Seven particles with springs and a Gaussian core: the lowest level of each permutation symmetry

Seven particles of equal mass move in the three-dimensional continuum at zero total momentum, with H = Σpᵢ²/2m + Σv(rᵢⱼ) over 21 pairs and v(r) = r² + 8 exp(−(r/0.5)²). Units are ħ = m = 1. Functions of their positions are sorted by Young diagrams, from the symmetric [7] to the antisymmetric [1,1,1,1,1,1,1]. Bound the bottom E of the spectrum for each diagram. Which orderings follow?

Bounds are rounded outwards (lower ones down, upper ones up). Gaps come from the printed numbers.

Pairs. At zero total momentum H is the sum over pairs of ap² + v with a = 2/7 (Hall–Post), so an even pair is above that operator's lowest even level, and an odd pair above its lowest odd one. These are at least 2.404 and 2.991. On average, even pairs outnumber odd ones by the diagram's content, Σ(column − row).
Stars. H is also half the sum, over each choice of a central particle, of the others moving independently around it in ap² + v with a = 1/6 (Lévy-Leblond). They must fill its levels as if each column of the diagram were one kind of fermion. Let Fₙ be the sum of the lowest n states; labels such as 1p count the levels within a partial wave. A column of length n then contributes [(7 − n)Fₙ + nFₙ₋₁]/2. The lowest states are at or above 2.112 (1s), 2.470 (1p ×3) and 3.052 (1d ×5).
diagram | content | even, odd pairs | pairs: E ≥
[7] | 21 | 21, 0 | 50.48
[6,1] | 14 | 17.5, 3.5 | 52.53
[5,2] | 9 | 15, 6 | 54.00
[5,1,1] | 7 | 14, 7 | 54.59
[4,3] | 6 | 13.5, 7.5 | 54.88
[4,2,1] | 3 | 12, 9 | 55.76
[4,1,1,1] | 0 | 10.5, 10.5 | 56.64
[3,3,1] | 1 | 11, 10 | 56.35
[3,2,2] | −1 | 10, 11 | 56.94
[3,2,1,1] | −3 | 9, 12 | 57.52
[3,1,1,1,1] | −7 | 7, 14 | 58.70
[2,2,2,1] | −6 | 7.5, 13.5 | 58.40
[2,2,1,1,1] | −9 | 6, 15 | 59.28
[2,1,1,1,1,1] | −14 | 3.5, 17.5 | 60.75
[1,1,1,1,1,1,1] | −21 | 0, 21 | 62.81
Stars beat pairs for none of these; for [1,1,1,1,1,1,1] they give 3.5 F₆ ≥ 54.69.

Upper bounds come from one determinant for each column, a product that has exactly that symmetry because the columns fill nested sets of oscillator orbitals, the lowest being exp(−r²/2s), filled in the order x, y, z, xx, xy, xz, yy, …. With Q quanta, their internal kinetic energy is (Q + 9)/2s, and their potential energy is a sum of Talmi integrals Iₖ, the means of v in the densities r²ᵏ exp(−r²/2s). As v is convex in r², any tangent α + λr² lies below it, and that solvable problem bounds E from the same side (envelope theory). The gap to the best lower bound is relative to the trial state's kinetic energy.
diagram | Q | ⟨V⟩ | s | E ≤ | envelope: E ≥ | gap
[7] | 0 | 21I₀ | 0.463 | 55.36 | 37.40 | 50%
[6,1] | 1 | (35/2)I₀ + (7/2)I₁ | 0.432 | 57.37 | 40.30 | 42%
[5,2] | 2 | (59/4)I₀ + (11/2)I₁ + (3/4)I₂ | 0.407 | 59.51 | 43.36 | 41%
[5,1,1] | 2 | 14I₀ + 7I₁ | 0.405 | 59.11 | 43.36 | 33%
[4,3] | 3 | (51/4)I₀ + 6I₁ + (9/4)I₂ | 0.387 | 61.86 | 46.56 | 45%
[4,2,1] | 3 | (23/2)I₀ + (17/2)I₁ + I₂ | 0.384 | 61.17 | 46.56 | 35%
[4,1,1,1] | 3 | (21/2)I₀ + (21/2)I₁ | 0.382 | 60.62 | 46.56 | 25%
[3,3,1] | 4 | (39/4)I₀ + (17/2)I₁ + (11/4)I₂ | 0.367 | 63.50 | 49.88 | 40%
[3,2,2] | 4 | 9I₀ + 10I₁ + 2I₂ | 0.366 | 63.07 | 49.88 | 35%
[3,2,1,1] | 4 | (33/4)I₀ + (23/2)I₁ + (5/4)I₂ | 0.365 | 62.64 | 49.88 | 29%
[3,1,1,1,1] | 5 | (27/4)I₀ + (109/8)I₁ − 2I₂ + (21/8)I₃ | 0.353 | 65.37 | 53.30 | 34%
[2,2,2,1] | 5 | 6I₀ + (25/2)I₁ + (5/2)I₂ | 0.349 | 64.52 | 53.30 | 31%
[2,2,1,1,1] | 6 | (81/16)I₀ + (231/16)I₁ − (33/16)I₂ + (57/16)I₃ | 0.341 | 67.65 | 56.80 | 38%
[2,1,1,1,1,1] | 7 | (25/8)I₀ + (67/4)I₁ − (35/8)I₂ + (11/2)I₃ | 0.331 | 69.86 | 60.35 | 38%
[1,1,1,1,1,1,1] | 9 | (157/8)I₁ − (31/4)I₂ + (73/8)I₃ | 0.315 | 74.52 | 67.60 | 24%

What follows. The bounds order 30 of the 105 pairs of diagrams, through chains of these steps: [7] is below [4,2,1], [4,1,1,1], [3,3,1], [3,2,2], [3,2,1,1], [3,1,1,1,1], [2,2,2,1] and [2,2,1,1,1]; [6,1] is below [3,2,1,1], [3,1,1,1,1], [2,2,2,1], [2,2,1,1,1] and [2,1,1,1,1,1]; [5,2] and [4,1,1,1] are below [2,1,1,1,1,1] and [1,1,1,1,1,1,1]; [5,1,1] is below [2,2,1,1,1], [2,1,1,1,1,1] and [1,1,1,1,1,1,1]; [4,3], [4,2,1], [3,3,1], [3,2,2], [3,2,1,1], [3,1,1,1,1] and [2,2,2,1] are below [1,1,1,1,1,1,1].